Proving the ground-state spin of a six-site cluster with 13 bonds as a site energy varies

The six sites have one orbital each, and the 13 bonds are 1–2–3–4–5–6, 1–3, 1–4, 1–5, 1–6, 2–4, 2–6, 3–5 and 4–6. The Hamiltonian is H = −t Σ hᵢⱼ + U Σ nᵢ↑nᵢ↓, where hᵢⱼ = Σσ (c†ᵢσ cⱼσ + h.c.) hops along a bond. Here t = 1 and U = 8, so energies are in units of t.

Let H(λ) be this Hamiltonian with the energy of sites 2, 3 and 5 raised by λ. E(S) is the finite model's lowest energy with four electrons and total spin S. Which spin is lowest at each point of 3 ≤ λ ≤ 6?

Lower bounds are rounded down, intervals where the spin is proved are rounded inwards, and those that contain a crossing outwards. Percentages come from the printed intervals.

Values on a grid prove nothing in between, but each E is a minimum of functions linear in λ, and so is concave. It therefore lies above the chord through any two lower bounds, between their points, and below the straight line ⟨H(λ)⟩ of any one trial state, whose slope is that state's occupation of the shifted sites. The lower bounds below come from verified Cholesky factorizations (the numbers of multiplets are 105 for S = 0 and 105 for S = 1; 0.1 s in all), and the lines from the lowest state at each point, rounded upwards.

λ | E(0) ≥ | line above E(0) | E(1) ≥ | line above E(1) | other spins ≥
3 | −1.7114 | −5.0721 + 1.1203λ | −1.5457 | −4.7273 + 1.0606λ | 1.3356
4.5 | −0.1267 | −4.6029 + 0.9948λ | −0.0781 | −4.1288 + 0.9002λ | 2.8940
5 | 0.3605 | −4.4087 + 0.9539λ | 0.3594 | −3.8903 + 0.85λ | 3.4081
6 | 1.2721 | −3.9363 + 0.8681λ | 1.1591 | −3.3365 + 0.7493λ | 4.4309

The lines above E(0) from λ = 3 and 4.5 meet at λ ≈ 3.73865, at a height of −0.8837. The nearest rival chord, under E(1), is at −0.8230 there and clears both ends too, so S = 0 on that whole interval. Between λ = 4.5 and 5, the chord under E(1) minus the line −4.6029 + 0.9948λ above E(0) goes from 0.0482 to −0.0117, which gives S = 0 from 4.5 up to 4.902. The points were chosen one at a time, each near the middle of a long stretch that was still open. Using every interval's chords and the lines from its two ends, they decide this much:

point added | proved | share of the range left open
3 and 6 | S = 0 on (3, 3.75); S = 1 on (5.54, 6) | 60%
5 | S = 0 on (3, 3.98); S = 1 on (5, 6) | 34%
4.5 | S = 0 on (3, 4.982); S = 1 on (4.994, 6) | 0.40%

The singlet and the triplet cross somewhere in 4.982 ≤ λ ≤ 4.994. At λ = 5 their lines' slopes are 0.9539 and 0.85, so raising λ favours the triplet.